A sum of squares for the Hubbard model on a square with a triangular roof

The operator cᵢσ removes an electron of spin σ, with nᵢσ = c†ᵢσcᵢσ and nᵢ = nᵢ↑ + nᵢ↓. Summing over both spins, over all sites and over the bonds 1–2, 1–4, 1–5, 2–3, 2–5, 3–4, H = −Σ t(c†ᵢσcⱼσ + h.c.) + Σ U nᵢ↑nᵢ↓. There are N particles. Enclose the lowest eigenvalue E₀ for
  t = 1 on 1–2, 3–4 and −2 elsewhere; U = 2; N = 6

Bounds are rounded outwards (lower ones down, upper ones up). Unless stated otherwise, percentages come from the rounded numbers as printed.

The aim is to write the energy as a constant plus squares A†A, whose means cannot be negative. H is unchanged by complex conjugation, ↑ ↔ ↓ and the site permutation (1 2)(3 4). Average the ground state over the group that these generate, and write ≃ between operators that then have equal means. Then H ≃ −4c†₁↑c₂↑ + 16c†₁↑c₄↑ + 16c†₁↑c₅↑ − 4c†₃↑c₄↑ + 4n₁↑n₁↓ + 4n₃↑n₃↓ + 2n₅↑n₅↓. Take
  A₁ = 5c₁↑ − 2c₂↑ − 4c₃↑ + 5n₄↓c₄↑
    A₁†A₁ = 25n₁↑ + 4n₂↑ + 16n₃↑ + 25n₄↑n₄↓ − (10c†₁↑c₂↑ + 20c†₁↑c₃↑ − 8c†₂↑c₃↑ − 25n₄↓c†₁↑c₄↑ + 10n₄↓c†₂↑c₄↑ + 20n₄↓c†₃↑c₄↑ + h.c.) ≃ 29n₁↑ + 16n₃↑ − 20c†₁↑c₂↑ − 40c†₁↑c₃↑ + 16c†₁↑c₄↑ + 25n₃↑n₃↓ − 20n₃↑c†₁↓c₃↓ − 40n₃↑c†₃↓c₄↓ + 50n₄↑c†₁↓c₄↓
  A₂ = 6c†₁↑ + 6c†₂↑ − 10c†₅↑ + n₅↓c†₅↑
    A₂†A₂ = 172 − 36n₁↑ − 36n₂↑ − 100n₅↑ − 19n₅↓ + 19n₅↑n₅↓ − (36c†₁↑c₂↑ − 60c†₁↑c₅↑ − 60c†₂↑c₅↑ + 6n₅↓c†₁↑c₅↑ + 6n₅↓c†₂↑c₅↑ + h.c.) ≃ 172 − 72n₁↑ − 119n₅↑ − 72c†₁↑c₂↑ + 240c†₁↑c₅↑ + 19n₅↑n₅↓ − 24n₅↑c†₁↓c₅↓
  A₃ = 8c†₁↑ − c†₂↑ − 2c†₃↑ − 12c†₄↑ + 2n₄↓c†₄↑
    A₃†A₃ = 213 − 64n₁↑ − n₂↑ − 4n₃↑ − 144n₄↑ − 44n₄↓ + 44n₄↑n₄↓ + (8c†₁↑c₂↑ + 16c†₁↑c₃↑ + 96c†₁↑c₄↑ − 2c†₂↑c₃↑ − 12c†₂↑c₄↑ − 24c†₃↑c₄↑ − 16n₄↓c†₁↑c₄↑ + 2n₄↓c†₂↑c₄↑ + 4n₄↓c†₃↑c₄↑ + h.c.) ≃ 213 − 65n₁↑ − 192n₃↑ + 16c†₁↑c₂↑ + 8c†₁↑c₃↑ + 188c†₁↑c₄↑ − 48c†₃↑c₄↑ + 44n₃↑n₃↓ + 4n₃↑c†₁↓c₃↓ + 8n₃↑c†₃↓c₄↓ − 32n₄↑c†₁↓c₄↓
  A₄ = c†₂↑ − n₂↓c†₂↑
    A₄†A₄ = 1 − n₂↑ − n₂↓ + n₂↑n₂↓ ≃ 1 − 2n₁↑ + n₁↑n₁↓
  A₅ = c†₅↑c₂↑ + n₅↑n₅↓
    A₅†A₅ = n₂↑ − n₂↑n₅↑ + n₅↑n₅↓ + (n₅↓c†₂↑c₅↑ + h.c.) ≃ n₁↑ − n₁↑n₅↑ + n₅↑n₅↓ + 2n₅↑c†₁↓c₅↓
  (Σn − 6) ≃ −6 + 4n₁↑ + 4n₃↑ + 2n₅↑, whose mean is 0
Let W = A₁†A₁ + 4A₂†A₂ + 5A₃†A₃ + 202A₄†A₄ + 44A₅†A₅ + 236(Σn − 6), and compare it with the energy term by term:
operator | coefficient in W | in 60H
c†₁↑c₂↑ | −20 + 4·(−72) + 5·16 = −228 | −240
c†₁↑c₄↑ | 16 + 5·188 = 956 | 960
c†₁↑c₅↑ | 4·240 = 960 | 960
c†₃↑c₄↑ | 5·(−48) = −240 | −240
n₁↑n₁↓ | 202 | 240
n₃↑n₃↓ | 25 + 5·44 = 245 | 240
n₅↑n₅↓ | 4·19 + 44 = 120 | 120
n₁↑ | 29 + 4·(−72) + 5·(−65) + 202·(−2) + 44 + 236·4 = 0 | 0
c†₁↑c₃↑ | −40 + 5·8 = 0 | 0
n₄↑c†₁↓c₄↓ | 50 + 5·(−32) = −110 | 0
n₃↑c†₁↓c₃↓ | −20 + 5·4 = 0 | 0
n₃↑ | 16 + 5·(−192) + 236·4 = 0 | 0
n₃↑c†₃↓c₄↓ | −40 + 5·8 = 0 | 0
n₅↑c†₁↓c₅↓ | 4·(−24) + 44·2 = −8 | 0
n₅↑ | 4·(−119) + 236·2 = −4 | 0
n₁↑n₅↑ | 44·(−1) = −44 | 0
1 | 4·172 + 5·213 + 202 + 236·(−6) = 539 | 0
So 60H ≃ W − 539 + 4n₅↑ − 12c†₁↑c₂↑ + 4c†₁↑c₄↑ + 38n₁↑n₁↓ + 44n₁↑n₅↑ − 5n₃↑n₃↓ + 110n₄↑c†₁↓c₄↓ + 8n₅↑c†₁↓c₅↓. As ⟨W⟩ ≥ 0 and products of n's have means in [0, 1] and the other terms in [−½, ½], E₀ ≥ (−539 − 6 − 2 − 5 − 55 − 4)/60 = −611/60 ≥ −10.1834.

For an upper bound, fill the orthogonal orbitals (−2, −2, 1, 1, 2), (1, −1, 1, −1, 0) and (0, 0, −1, −1, 1) with both spins. Then γᵢⱼ = ⟨c†ᵢcⱼ⟩ for one spin is the sum of vᵢvⱼ/|v|² over the orbitals v, so γ₁₁ = γ₂₂ = 15/28, γ₃₃ = γ₄₄ = 55/84, γ₅₅ = 13/21, γ₁₂ = 1/28, γ₁₄ = γ₂₃ = −11/28, γ₁₅ = γ₂₅ = −2/7, γ₃₄ = 13/84. By Wick's theorem, ⟨nᵢnⱼ⟩ = γᵢᵢγⱼⱼ − γᵢⱼ², without the last term for opposite spins, so ⟨n₁↑n₁↓⟩ = ⟨n₂↑n₂↓⟩ = 225/784, ⟨n₃↑n₃↓⟩ = ⟨n₄↑n₄↓⟩ = 3025/7056, ⟨n₅↑n₅↓⟩ = 169/441. This gives −4·(1/28) + 16·(−11/28) + 16·(−2/7) − 4·(13/84) = −244/21 from the hopping and 4·(225/784) + 4·(3025/7056) + 2·(169/441) = 1067/294 from the interaction. So ⟨H⟩ = −783/98 ≤ −7.9897.

Hence −10.1834 ≤ E₀ ≤ −7.9897, a gap of 19% of the energy that the trial state gains by hopping (11.619). Numerically (uncertified) E₀ ≈ −8.2123, so the lower bound has 90% of the slack. Of the unrounded lower bound's slack in the ground state, in shares rounded to add up, the squares in turn hold 5%, 2%, 2%, 29%, 10%, and the leftover terms 52%.